A ground-state bootstrap for the chain of Heisenberg dimers with Ising links in a field

Each cell n ∈ ℤ has two spins ½, with Pauli matrices (Xₙ, Yₙ, Zₙ) and (X′ₙ, Y′ₙ, Z′ₙ), and

H = Σₙ [XₙX′ₙ + YₙY′ₙ + ZₙZ′ₙ + 2 X′ₙXₙ₊₁ − 0.5 (Zₙ + Z′ₙ)].

Without a trial state, bound ⟨YₙY′ₙ⟩ and the energy per cell, e, in every translation-invariant ground state.

Bounds are rounded outwards (lower ones down, upper ones up). Widths and percentages come from the printed bounds.

A ground state is stationary and no local operator A can lower its energy, so ⟨[H, A]⟩ = 0 and ⟨A†[H, A]⟩ ≥ 0. For example,

[H, Xₙ] = 2i(−0.5Yₙ + YₙZ′ₙ − ZₙY′ₙ),
[H, Zₙ] = 2i(−2X′ₙ₋₁Yₙ + XₙY′ₙ − YₙX′ₙ),
[H, X′ₙ] = 2i(−0.5Y′ₙ − YₙZ′ₙ + ZₙY′ₙ),
[H, Z′ₙ] = 2i(−XₙY′ₙ + YₙX′ₙ − 2Y′ₙXₙ₊₁).

A semidefinite program over locally translation-invariant density matrices on four spins (ordered 1, 1′, 2, …) gives only ⟨YₙY′ₙ⟩ ≤ 1. Each line adds one equation, or the real part of one inequality, rescaled and with its strings translated to the origin. It was picked for its gain and brevity, from up to 12 violated ones tried at that step. Its value at the previous optimum and the program's new bound follow.
- A = Z₂ + iX′₁Y₂: ⟨Z₁ + Z′₁ − 4X₁X′₁ − 4Y₁Y′₁ − 4Z₁Z′₁ − 8X′₁X₂ − 4X′₁X′₂⟩ ≥ 8 (was −4.00), and now ⟨YₙY′ₙ⟩ ≤ 0.220.
- A = Y′₁Y₂ + 3Z′₁Z₂: ⟨Z₁ + Z′₁ − 40X₁X′₁ − 36Y₁Y′₁ − 4Z₁Z′₁ + 12X₁X₂ + 12X′₁X′₂⟩ ≥ 0 (was −46.79), and now ⟨YₙY′ₙ⟩ ≤ 0.157.
- A = X′₁X₂ − 3Z′₁Z₂: ⟨Z₁ + Z′₁ − 36X₁X′₁ − 40Y₁Y′₁ − 4Z₁Z′₁ − 12Y₁Y₂ − 12Y′₁Y′₂⟩ ≥ 0 (was −7.57), and now ⟨YₙY′ₙ⟩ ≤ 0.156.
- A = X₁X′₁Y₂X′₂: ⟨2X₁X′₁Z₂ − 2X₁X′₁Z′₂ + 4X₁Z₂X′₂ + X₁X′₁X₂X′₂ − X₁X′₁Y₂Y′₂ − X₁Y′₁Y₂X′₂ − Y₁X′₁Y₂X′₂⟩ = 0 (was 2.58), and now ⟨YₙY′ₙ⟩ ≤ 0.144.

Starting afresh from e ≤ 3.144:
- A = Z′₁ + iY′₁X₂: ⟨Z₁ + Z′₁ − 4X₁X′₁ − 4Y₁Y′₁ − 4Z₁Z′₁ − 8X′₁X₂ − 4X₁X₂⟩ ≥ 8 (was −15.51), and now e ≤ −0.999.
- A = Y′₁Z₂ − Z′₁Y₂: ⟨Z₁ + Z′₁ − 8X₁X′₁ − 4Y₁Y′₁ − 4Z₁Z′₁ + 4X₁X₂ + 4X′₁X′₂⟩ ≥ 0 (was −16.00), and now e ≤ −1.203.
- A = X₁X′₁ − Y₁Y′₁ − Z₁Z′₁: ⟨Z₁ + Z′₁ − 4X′₁X₂ + 2X₁X₂ + 2X′₁X′₂⟩ ≥ 0 (was −2.10), and now e ≤ −1.278.
The short conditions tried left ⟨YₙY′ₙ⟩ ≥ −1 almost or wholly unchanged.

The state may be averaged over complex conjugation and over the Pauli strings that commute with H, which settles many equations. With the remaining ones that fit the window (for single strings A within it), and the inequalities of all A on k adjacent spins, the bounds are as follows. Widths are those of e, relative to the estimate |e| ≈ 3.57919 from the trial state below.

spins | k | equations | ⟨YₙY′ₙ⟩ | e | width / |e| | time
3 | 1 | 1 | −1 to 0.616 | −3.867 to −0.249 | 101% | 0.04 s
4 | 2 | 12 | −1 to −0.194 | −3.845 to −2.034 | 51% | 0.08 s
5 | 3 | 32 | −0.908 to −0.517 | −3.6887 to −3.286 | 11% | 0.8 s
6 | 3 | 240 | −0.908 to −0.533 | −3.6885 to −3.313 | 10% | 12 s

A matrix-product state of bond dimension 32 has ⟨YₙY′ₙ⟩ = −0.5752 and proves e ≤ −3.57919. On five spins:

conditions | ⟨YₙY′ₙ⟩
equations only | −0.908 to 0.825
equations, k = 1 | −0.908 to 0.431
equations, k = 2 | −0.908 to −0.214
equations, k = 3 | −0.908 to −0.517
e ≤ −3.57919 only | −0.858 to −0.385
equations, k = 3, e ≤ −3.57919 | −0.742 to −0.517

On five spins positivity alone gives e ≥ −3.6896, and commutators raise that to −3.6887, closing about 0.8% of its gap to −3.57919. Without a trial state, the best bounds are −0.908 ≤ ⟨YₙY′ₙ⟩ ≤ −0.533 and −3.6885 ≤ e ≤ −3.313. They come from the first table's row for six spins. The programs' certificates are not printed.